Using the spin of an open shell in a 2-RDM bound: 8 electrons in 6 orbitals of triplet sulfine

Triplet sulfine (CH₂OS, SMILES C=S=O). Its heavy atoms lie in the xy plane. Bond lengths in Å: S–O 1.48. We keep 8 electrons in 6 atom-centred combinations of ROHF/cc-pVDZ orbitals of the triplet, and freeze the other 24. They are 1 = sp(S→O), 2 = sp(O→S), 3 = p(O), 4 = pz(S), 5 = pz(O), 6 = p(C).

H = Σ h_pq E_pq + ½ Σ (pq|rs)(E_pq E_rs − δ_qr E_ps), where E_pq = a_p†a_q + b_p†b_q, and a and b annihilate up and down electrons. Our bounds are for this finite model, defined by these rounded integrals, with h_pq = h_qp, (pq|rs) = (qp|rs) = (rs|pq) and all others zero. Repulsion integrals under 2 were replaced by their mean field. All energies are in millihartree.
h11 = −3301, h22 = −4834, h33 = −4131, h44 = −2818, h55 = −4141, h66 = −2017, h12 = −627, h13 = 27, h16 = 54, h23 = −23, h26 = −14, h36 = −10, h45 = −160
(11|11) = 570, (11|22) = 493, (11|33) = 400, (11|44) = 456, (11|55) = 397, (11|66) = 263, (22|22) = 1020, (22|33) = 753, (22|44) = 349, (22|55) = 762, (22|66) = 222, (33|33) = 747, (33|44) = 303, (33|55) = 684, (33|66) = 212, (44|44) = 482, (44|55) = 307, (44|66) = 263, (55|55) = 769, (55|66) = 204, (66|66) = 557
(12|12) = 26, (13|13) = 14, (14|14) = 40, (15|15) = 10, (16|16) = 4, (23|23) = 75, (24|24) = 2, (25|25) = 76, (35|35) = 37, (45|45) = 5
(11|12) = 50, (11|16) = 13, (11|23) = 2, (11|26) = 5, (11|36) = 4, (11|45) = 16, (22|12) = 40, (22|13) = −8, (22|16) = 14, (22|23) = 13, (22|26) = −3, (22|36) = −7, (22|45) = 13, (33|12) = 16, (33|13) = −7, (33|16) = 7, (33|23) = 13, (33|26) = −4, (33|36) = −9, (33|45) = 5, (44|12) = 17, (44|16) = 5, (44|26) = 2, (44|36) = 4, (44|45) = 3, (55|12) = 14, (55|13) = −7, (55|16) = 8, (55|23) = 11, (55|26) = −3, (55|36) = −8, (55|45) = 4, (66|12) = 2, (66|13) = −14, (66|16) = 2, (66|23) = −11, (66|26) = −9, (66|36) = −3, (66|45) = −2
(12|13) = −2, (12|16) = 3, (12|23) = −2, (12|26) = 2, (12|45) = 8, (13|16) = 3, (13|23) = 10, (14|15) = 14, (14|25) = 16, (15|24) = 3, (15|25) = 9, (16|23) = 3, (23|36) = −3, (24|25) = 4, (25|56) = −2

How cheaply can we narrow the window on the energy E of the lowest triplet, and how much comes from its spin alone? The variational 2-RDM (two-electron reduced density matrix) lower bound, or bootstrap, is a semidefinite program. Its unknowns are the one- and two-body moments (expectation values), and it minimizes ⟨H⟩ under conditions that the true state meets. The moments that it finds, the minimizer, need not be those of any state. They can be taken real, and averaged over spin rotations and the changes of orbitals' signs that leave H unchanged. For an open shell, averaging over rotations makes the program smaller but the bound weaker. We start with the sum rules ⟨N⟩ = 8, ⟨E_pq N⟩ = 8⟨E_pq⟩ and ⟨S²⟩ = 2, and with ⟨O†O⟩ ≥ 0 for every O that removes two electrons (the P condition), adds two (Q) or moves one (G). Our plan from the start is to take the state with Sz = S in place of the average over rotations. In the first step we compare that with some cheap conditions, and then we set a target for the gap. At each later step we try further conditions, going on to larger ones, up to a limit, if none gains much. We shortlist them by their results, and from that list keep the cheapest that meets the target, or else the cheapest that gains at least half as much as the best.

For orbital 1, say, α1 = a1†a1, β1 = b1†b1, α1′ = 1 − α1, n1 = E11, m1 = 2 − n1, q1 = n1 − 1, S1 is its spin, and s1 projects on single occupation. A configuration lists the number of electrons in each orbital. The upper bound comes from a trial state, here the lowest triplet eigenvector, at −17875.351. Its main configurations, with their weights rounded down, are 112211 27.5%, 022211 26.1%, 112121 20.7%, 022121 10.6%, 202121 5.7%, 202211 4.1%. Numbers are computed in floating point unless they are called proved. Proved bounds are rounded outwards. Unproved energies and gains can be off by 1 in their last digit, as we round them so that they add up. Working uses the printed numbers, an expectation value given without working uses the unrounded moments, and a 0 may be a small number rounded.

Step 1. P, Q and G give −17878.538, which leaves a gap of 3.187. We show a few of the moments, rounded, in units of 10⁻⁴. We mostly pick ones that differ a lot from the trial state's, or that a test below depends on.
moment | meaning | trial state | minimizer
S1·S5 | spin correlation of sp(S→O) and pz(O) | −94 | −233
S2·S4 | spin correlation of sp(O→S) and pz(S) | 42 | 50
S2·S5 | spin correlation of sp(O→S) and pz(O) | 148 | 271
S2·S6 | spin correlation of sp(O→S) and p(C) | 150 | 209
S3·S4 | spin correlation of p(O) and pz(S) | 18 | 35
E63 | an electron from p(O) to p(C) | 1129 | 1223
E14² | a pair from pz(S) to sp(S→O) | −188 | −368
Against the trial state, the minimizer changes the terms of H that move no electrons by −3.74. Among the others, it saves most on moving an electron from p(O) to p(C) (−0.78), then a pair from pz(S) to sp(S→O) (−0.72), then an electron from sp(S→O) to p(C) (−0.54).

In this step we search separately for inequalities that involve the total spin, and reserve up to two numbered tests for them, even if other kinds of test promise more. To find the other numbered tests, we scan thousands of simple inequalities at the minimizer, and pick a few that it breaks, favouring short ones with a large estimated gain. For contrast, we sometimes add one that it meets.

(1) While pz(S) holds one electron, the other orbitals have spin ½ or 3/2, to make 1 in all. Then S4·S = ½(S² + S4² − (S − S4)²) is 1 or −½. So S4·S ≤ s4.
⟨S4·S⟩ = ⟨¾ s4 + S1·S4 + S2·S4 + S3·S4 + S4·S5 + S4·S6⟩ = ¾(3905) + (−6) + 50 + 35 + (−4) + 914 ≈ 3918
⟨s4 − S4·S⟩ = 3905 − 3918 = −13, which is impossible. The trial state gives 0.

Erdahl's T2 condition is ⟨O†O + OO†⟩ ≥ 0 for any sum O of products of a creator followed by two annihilators. The three-body terms cancel. T2′ extends T2 by letting each of its two squares add its own single annihilators, on any of the same orbitals, to O. Braces limit O to some orbitals. Three sets in braces give the orbitals for each of O's three factors. Doublet or quartet limits O to that spin. We can ask that a few orbitals have a positive reduced density matrix, with only the electron numbers and spins that the other orbitals can complete. Its higher moments are new unknowns, shared with any other condition on those orbitals.
A condition's cost is its number of Lagrange multipliers: one for an equation or inequality, and r(r + 1)/2 for each spin block with r rows, which makes 2034 for P, Q and G. Its least eigenvalue is that of its matrix at the current minimizer, in the moments' units, with a row for each distinct product of operators. Its gain is the rise in the bound when we add it and solve again. A density matrix has a row for each allowed state. Higher moments are chosen to make the least eigenvalue as large as possible, even where kept conditions share them.
Instead of averaging over rotations, we can take the member |ψ⟩ of the multiplet with Sz = S. Its up and down moments are then separate unknowns, the sum rules say that N↑ − 5, N↓ − 3 and S₊ = Σ a_p†b_p annihilate it, and each block has one change in Sz instead of one spin.
To search for good orbitals for a type of condition, we estimate the gains of many choices, solve with up to three of the most promising, and list the best. Other candidates may just take the orbitals of a numbered test. In all we solve with 13 conditions, and list 7.
condition | cost | least eigenvalue | gain
(1) alone | 1 | – | 0.073
(1) for every choice of orbitals | 6 | – | 0.073
quartet T2 on {1,2,3,6} | 300 | −10 | 0.106
density matrices of {1,2,3}, {1,2,6}, {1,4,5} and {2,4,5} | 308 | −4.2 | 0.644
T2 on {4,5,6}†{1,3,6}{2,3,6} | 1074 | −24 | 0.723
T2′ on {1,4,5,6}†{1,2,6}{1,2,6} | 1159 | −20 | 0.487
P, Q and G for Sz = S | 5772 | – | 2.764
Taking Sz = S gains most in this table, but we put a low cap on the others' cost. Adding all of T1 instead, as defined below, would gain 0.804 at a cost of 2695. As planned, we take Sz = S from now on, and the gap falls to 0.423. We set a target of 0.1.

Step 2. The unit is now 10⁻⁵.
moment | meaning | trial state | minimizer
q1m4 | excess electrons in sp(S→O) times holes in pz(S) | −4551 | −4453
α2 − β2 | spin density of sp(O→S) | 4745 | 4873
α6 − β6 | spin density of p(C) | 95048 | 94906
S1·S4 | spin correlation of sp(S→O) and pz(S) | −60 | −17
S4·S5 | spin correlation of pz(S) and pz(O) | 0 | −7

T1 is like T2, but for products of three annihilators. The negative eigenvalues of the whole T1 matrix, over spin orbitals, add up to −462 in those units, with most weight on products of the orbitals 466 (9%), 135 (8%), 246 (6%) and 156 (6%). Those of T2 add up to −3047, led by 5†12 (3%), 2†12 (2%), 1†12 (2%) and 5†45 (2%).

(2) This tests the amplitude for moving two electrons from sp(S→O) and pz(S) to sp(O→S) and pz(O) with the T2 operators u = a4†b4b5, v = a5†b4b5 and w = a1†b2b5, writing (u,v) for ⟨u†v + vu†⟩.
(u,u) = ⟨α4′β4β5 + α4β4′β5′⟩ = ⟨β4′ − α4′β4′ + α4′β5 − β4′β5⟩ = 39385 − 32 + 5 − 39351 = 7
(v,v) = ⟨β4α5′β5 + β4′α5β5′⟩ = ⟨β5 + β4′α5 − β4′β5 − α5β5⟩ = 39379 + 39356 − 39351 − 39334 = 50
(w,w) = ⟨α1′β2β5 + α1β2′β5′⟩ = ⟨α1 − α1β2 − α1β5 + β2β5⟩ = 36621 − 25181 − 17368 + 21752 = 15824
(u,v) = ⟨a5†a4β4′ − a5†a4β5⟩ = −25 − 0 = −25
(u,w) = ⟨−a4†b2†b4a1⟩ = 23
(v,w) = ⟨−a5†b2†b4a1⟩ = 676
For O = 20u + 15v − w, (O,O) = 400(7) + 225(50) + 15824 + 600(−25) − 40(23) − 30(676) = −6326, which is impossible. The trial state gives 5647. Mixing in 6326/11973 ≈ 53% of the trial state would repair it, so alone it can close at most that much of the gap.

(3) This tests the amplitude for moving an electron from sp(S→O) to sp(O→S) with the T1 operators u = a1b4b5, v = a2b4b5 and w = b1b4a5.
(u,u) = ⟨α1β4β5 + α1′β4′β5′⟩ = ⟨β4′ − α1β4′ + α1β5 − β4′β5⟩ = 39385 − 17375 + 17368 − 39351 = 27
(v,v) = ⟨α2β4β5 + α2′β4′β5′⟩ = ⟨β4′ − α2β4′ + α2β5 − β4′β5⟩ = 39385 − 23436 + 23428 − 39351 = 26
(w,w) = ⟨β1β4α5 + β1′β4′α5′⟩ = ⟨β4′ − β1β4′ + β1α5 − β4′α5⟩ = 39385 − 17524 + 37399 − 39356 = 19904
(u,v) = ⟨−a2†a1β4′ + a2†a1β5⟩ = −18535 + 18535 = 0
(u,w) = ⟨−a1†b5†b1a5⟩ = −794
(v,w) = ⟨−a2†b5†b1a5⟩ = 412
For O = 20u − 11v + w, (O,O) = 400(27) + 121(26) + 19904 − 440(0) + 40(−794) − 22(412) = −6974, which is impossible. The trial state gives 1061.

Spin-resolved P, Q and G count only the part of O|ψ⟩ whose spin equals its Sz = M ≥ 0. With O′ = [S₊, O] and O″ = [S₊, O′], its squared norm is ⟨O†O⟩ − ⟨O′†O′⟩/(2M + 2) + ⟨O″†O″⟩/(2(2M + 2)(2M + 3)).
We solve with 14 conditions, and list 11.
condition | cost | least eigenvalue | gain
(3) alone | 1 | – | 0.007
(2) alone | 1 | – | 0.009
(2) with any coefficients | 6 | −13 | 0.013
T1 on {1,4,5} | 92 | −12 | 0.004
T2 on {4,5} | 116 | −4.5 | 0.002
T2 on {1,4,5}†{5}{4,5} | 168 | −4.5 | 0.002
T1 on {6}{4,5}{1,2,6} | 230 | −25 | 0.026
density matrices of {1,4,5} and {2,4,5} | 232 | – | 0.041
spin-resolved Q | 906 | −36 | 0.039
spin-resolved P | 906 | −2.1 | 0.000
spin-resolved G | 3960 | −32 | 0.077
We keep the density matrices of {1,4,5} and {2,4,5}, and the gap falls to 0.382.

Step 3. The unit is now 10⁻⁴.
moment | meaning | trial state | minimizer
α2 − β2 | spin density of sp(O→S) | 475 | 486
α6 − β6 | spin density of p(C) | 9505 | 9492
S1·S6 | spin correlation of sp(S→O) and p(C) | −147 | −157
S2·S6 | spin correlation of sp(O→S) and p(C) | 150 | 158
E63 | an electron from p(O) to p(C) | 1129 | 1150

The negative eigenvalues of T1 add up to −40, led by 466 (10%), 135 (9%), 246 (6%) and 156 (5%). Those of T2 add up to −257, led by 5†12 (3%), 1†12 (2%), 2†12 (2%) and 2†35 (2%).

We solve with 13 conditions, and list 10.
condition | cost | least eigenvalue | gain
T2 on {1,2} | 116 | 5.8 | 0.000
density matrices of {1,2,3}, {1,2,4}, {1,2,5} and {1,2,6} | 464 | – | 0.011
T1 on {1,6}{4,5}{1,3,6} | 548 | −4.8 | 0.043
T1 on {1,3,4,6} | 620 | −2.4 | 0.016
T2 on {2,6}†{3,6}{4,5} | 672 | −3.2 | 0.013
spin-resolved Q | 906 | −4.4 | 0.030
spin-resolved P | 906 | 0 | 0.000
T2 on {1,2,6}†{1,2}{4,5} | 1488 | −2.1 | 0.012
T1 on {4,5}{1,2,6}{1,2,3,6} | 1962 | −6.3 | 0.138
spin-resolved G | 3960 | −2.6 | 0.050
We keep T1 on {4,5}{1,2,6}{1,2,3,6}, and the gap falls to 0.244.

Step 4. The unit is now 10⁻⁵.
moment | meaning | trial state | minimizer
m4q6 | holes in pz(S) times excess electrons in p(C) | −42 | 15
q5q6 | excess electrons in pz(O) times excess electrons in p(C) | −44 | 16
α3 − β3 | spin density of p(O) | 1041 | 1102
α6 − β6 | spin density of p(C) | 95048 | 94976
E63 | an electron from p(O) to p(C) | 11290 | 11421
Against the trial state, the minimizer changes the terms of H that move no electrons by −0.538. Among the others, it saves most on moving an electron from p(O) to p(C) (−0.122), then an electron from sp(S→O) to p(C) (−0.078).

The negative eigenvalues of T1 add up to −81, led by 112 (14%), 126 (12%), 122 (5%) and 366 (4%). Those of T2 add up to −926, led by 3†12 (4%), 1†12 (4%), 2†12 (4%) and 5†12 (3%).

(4) X = α5 + β5 − β3′ − β4′ takes integer values, so X(X − 1) ≥ 0.
⟨½X(X − 1)⟩ = ⟨β3′ + β4′ + β3′β4′ − β3′α5 − β3′β5 − β4′α5 − β4′β5 + α5β5⟩ = 1439 + 39420 + 1008 − 1438 − 1041 − 39396 − 39366 + 39378 = 4, so it holds. The trial state gives 22.1.

We solve with 23 conditions, and list 12. From a long list like this one we also drop some at random, but never the best of all.
condition | cost | least eigenvalue | gain
density matrix of {1,2,3} | 116 | – | 0.002
density matrix of {3,4,5} | 116 | – | 0.018
T2 on {1,2} | 116 | 65 | 0.000
spin-resolved Q | 906 | −10 | 0.008
spin-resolved P | 906 | 0 | 0.000
T1 on {1,2,3,4,6} | 2660 | −6.4 | 0.006
spin-resolved G | 3960 | −9.9 | 0.025
T1 on {1,2,3}{2,3,6}{1,2,4,5,6} | 4432 | −11 | 0.012
all of T1 | 8610 | −19 | 0.056
T2 on {1,2,3,4,5}†{1,2,3,5}{1,2,3,5} | 13140 | −12 | 0.021
T2 on {1,2,3,5,6}†{1,3,5}{1,2,5,6} | 23240 | −15 | 0.108
T2 on {1,2,4,5,6} | 33350 | −15 | 0.145
We keep T2 on {1,2,4,5,6}, and the gap falls to 0.099.

That meets the target. All three spin-resolved conditions, in place of our additions, would leave 0.327. Leaving out each addition in turn would lose 0.000, 0.062 and 0.145. So the density matrices of {1,4,5} and {2,4,5}, the costliest that the target can spare, could now be dropped, which would save 232 and leave a gap of 0.099. For comparison, P, Q and G for Sz = S would leave 0.189 with all of T1 at a cost of 8610, or 0.000 with all of T2′ at a cost of 109632.

For the conditions that we kept, the Lagrange multipliers write H as a constant plus terms with nonnegative expectation values (a sum-of-squares certificate, too long to print). Rounding them and the trial state, checking in exact arithmetic and rounding the result outwards proves −17875.451 ≤ E ≤ −17875.351.
Evaluating the certificate in the trial state shows where the remaining gap is, rounded so as to add up: 0.006 in Q, 0.041 in G, 0.014 in T1 on {4,5}{1,2,6}{1,2,3,6} and 0.038 in T2 on {1,2,4,5,6}. The other conditions have under 0.001 each.